Weighted cluster bounds for the attractive Hubbard model on the kagome lattice at n = 2/3

Spin-½ electrons move on an infinite two-dimensional lattice with sites A, B and C in each cell. Each cell's bonds, with the far end's cell offset in brackets, are A–B, A–C, B–C, B–A(1,0), C–A(0,1), B–C(1,−1). Each site has four bonds.

  H = −Σ_bonds t T_ij + Σ_sites U d_i,

with T_ij = Σ_σ (c†_iσ c_jσ + h.c.), n_i = n_i↑ + n_i↓ and d_i = n_i↑ n_i↓. Here t = 1 and U = −4. There are n = 2/3 electrons per site, or 2 per cell, and e is the ground-state energy per site. How well do clusters of 2 to 9 sites, and stars, bound e from below?

Bounds are rounded outwards (lower ones down, upper ones up), and levels are rounded down unless marked “about”. Unless stated otherwise, gaps and percentages come from the printed numbers.

Single bonds. Sharing each site's terms equally among its bonds writes H as a sum of two-site operators h.
  6 per cell: h = −T_12 − (d_1 + d_2). Its covalent and even ionic singlets form [[0, −2], [−2, −1]]. With N = 0 to 4 electrons the lowest levels are 0, −1, −0.5 − 0.5√17 ≥ −2.5616, −2 and −2.
A bond holds N = 4/3 on average, and the cheapest mixture has N = 0 and 2, with weights 1/3 and 2/3, so e ≥ 2 × [1/3 × (0) + 2/3 × (−2.5616)] ≥ −3.4155.

Stars. Give each site its own terms, with μ = −2.4, and half of each of its bonds. Its neighbours then enter through a single orbital 2, with hopping ½√(Σt²).
  Σt² = 4 × 1², so h = −T_12 − 4 d_1 + 2.4 n_1, with lowest levels 0, 1.2 − 0.2√61 ≥ −0.3621, −0.9242, 1.6 − 0.2√41 ≥ 0.3193 and 0.8 for N = 0 to 4.
So e ≥ [3 × (−0.9242) − 2.4 × 2]/3 = −2.5242.

Upper bounds come from trial states. Uncorrelated sites, filled at random so as to minimize just the on-site terms, have energy −4/3. A BCS state (on-site pair amplitudes up to 0.23) gives e ≤ −2.1881. Separate strips holding 8/9 of the bonds, in matrix-product states of bond dimension 120, give e ≤ −2.2037. A gap is the distance from a lower bound to −2.2037, relative to the energy −4/3 + 2.2037 ≈ 0.8704 gained over the uncorrelated sites.

Anderson's clusters. Averaging a ground state over the lattice's symmetries keeps its energy and gives equivalent terms equal means. All sites are equivalent. So if a cluster operator h has the same total coefficient, for each type of term, as one cell of H − μ Σ n_i, then 3e − 2μ = ⟨h⟩, which is at least the lowest level λ of h over all sectors of particle number and Sᶻ. Each bound has its own best μ, and a cluster's means refer to a mixture of the lowest states of h with the right density. The table gives the lower bound on e when each total is shared equally, and when the shares are optimized. Sites are named by position, so B10 is site B of cell (1,0).
row | sites | shape | bonds | largest sector | equal weights | optimized | gap | seconds
(a) | A00 B00 C00 | triangle | 3 | 9 | −3.2190 | −3.2190 | 117% | <0.1
(b) | A00 B00 C00 A01 | triangle, one dangling site | 4 | 36 | −2.9363 | −2.7593 | 64% | 0.1
(c) | A01 B01 C01 C10 A11 | two triangles | 6 | 100 | −2.7694 | −2.5202 | 36% | 0.1
(d) | A01 B01 C01 A02 C10 A11 | two triangles, one dangling site | 7 | 400 | −2.8080 | −2.5089 | 35% | 0.8
(e) | A01 B01 C01 A10 B10 C10 A11 | three triangles | 9 | 1225 | −2.7070 | −2.4685 | 30% | 2
(f) | A01 B01 C01 A02 B02 C10 A11 C11 | two triangles, 6-ring | 10 | 4900 | −2.6585 | −2.4957 | 34% | 9
(g) | A01 B01 C01 A02 C10 A11 B11 C11 | three triangles, one dangling site | 10 | 4900 | −2.6936 | −2.4638 | 30% | 11
(h) | A01 B01 C01 A10 B10 C10 A11 B11 C11 | four triangles | 12 | 15876 | −2.7305 | −2.4168 | 24% | 27
With equal weights (d) and (h) each lose to some smaller cluster. Optimized, (c) with 5 sites beats every equal-weight row.

Number the sites as listed, from 1. Row (b) has bonds 12 13 23 34. Its optimized weights, at μ = −2.27, round to
  h = −0.44 T_12 − 3.52(T_13 + T_23)/2 − 2.04 T_34 − 2.58(d_1 + d_2)/2 − 9.77 d_3 + 0.35 d_4 + 0.77(n_1 + n_2)/2 + 5.85 n_3 + 0.19 n_4.
With 0, 1, 2, … electrons the lowest levels are about 0.00, −1.40, −3.737, −3.737, −3.740, −3.62, −3.66, −0.08, 1.62. The proved minimum gives e ≥ [−3.7400 − 2.27 × 2]/3 = −2.7600. A separate certificate, not shown, has less rounded coefficients, and its own minimum over all particle numbers gives −2.7593.

Row (c) has bonds 12 13 23 24 25 45. Its optimized weights, at μ = −2.31, round to
  h = −5.99(T_12 + T_23 + T_24 + T_25)/4 − 0.01(T_13 + T_45)/2 − 0.12(d_1 + d_3 + d_4 + d_5)/4 − 11.88 d_2 + 0.06(n_1 + n_3 + n_4 + n_5)/4 + 6.87 n_2.
The levels are about 0.00, −1.11, −2.938, −2.933, −2.942, −2.931, −2.940, −2.928, −2.936, 0.48, 1.86. The proved minimum gives e ≥ [−2.9421 − 2.31 × 2]/3 = −2.5207. A separate certificate with less rounded coefficients gives −2.5202.

Row (d) has bonds 12 13 23 25 26 34 56. Its optimized weights, at μ = −2.49, round to
  h = −1.26 T_12 − 0.1 T_13 − 1.71 T_23 − 2.71(T_25 + T_26)/2 − 0.28 T_34 + 0.06 T_56 + 0.02 d_1 − 9.9 d_2 − 1.99 d_3 + 0.09 d_4 − 0.22(d_5 + d_6)/2 − 0.08 n_1 + 6.01 n_2 + 1.19 n_3 + 0.09 n_4 + 0.26(n_5 + n_6)/2.
The levels are about 0.00, −0.92, −2.548, −2.549, −2.550, −2.548, −2.547, −2.531, −2.531, −2.22, −1.95, 1.58, 2.94. The proved minimum gives e ≥ [−2.5503 − 2.49 × 2]/3 = −2.5101. A separate certificate with less rounded coefficients gives −2.5089.

Row (e) has bonds 12 13 23 26 27 45 46 56 67. In its certificate, at μ = −2.75, h is the sum over rows of the coefficient times the average of the operators.
operators | equal share | mean at equal shares (uncertified) | optimized coefficient, rounded
T_ij, total −6:
  T_12, T_23, T_46, T_56 | 4/9 | 1.06 | −3.26
  T_13, T_45 | 2/9 | 1.17 | 0.31
  T_26 | 1/9 | 0.66 | −1.89
  T_27, T_67 | 2/9 | 0.81 | −1.16
d_i, total −12:
  d_1, d_3, d_4, d_5 | 4/7 | 0.18 | −0.14
  d_2, d_6 | 2/7 | 0.21 | −11.88
  d_7 | 1/7 | 0.17 | 0.02
n_i, total 8.25:
  n_1, n_3, n_4, n_5 | 4/7 | 0.64 | 0.7
  n_2, n_6 | 2/7 | 0.79 | 7.7
  n_7 | 1/7 | 0.55 | −0.15
The levels are about 0.00, −0.67, −1.867, −1.865, −1.906, −1.902, −1.905, −1.901, −1.901, −1.898, −1.893, −0.69, 0.17, 3.27, 4.50. The proved minimum gives e ≥ [−1.9065 − 2.75 × 2]/3 ≥ −2.4689. A separate certificate with less rounded coefficients gives −2.4685. Equal weights let ⟨T_13⟩ exceed ⟨T_26⟩ by 0.51, and the optimum brings both to about 0.85.

Reweighting (e) gains 0.2385, or 47% of its gap at equal weights. By the unrounded bounds of separate runs, reweighting only T_ij gives 19% of that gain, only n_i gives 4% and only d_i gives 1%. Reweighting all but T_ij gives 15%, all but n_i gives 24% and all but d_i gives 42%.

The gap 0.2648 of (e) splits among the terms of H by the difference of their uncertified means:
term | coefficient per site | mean in the bound | in the best trial state | part of the gap
T_ij | −2 | 0.8525 | 0.7123 | 0.2804
d_i | −4 | 0.1909 | 0.1948 | −0.0156

Result: −2.4168 ≤ e ≤ −2.2037, a gap of 24%. The lower bound comes from row (h), by a separate certificate that is not shown. The best mean-field energy found, −2.1881, is too high by 0.0156 to 0.2287.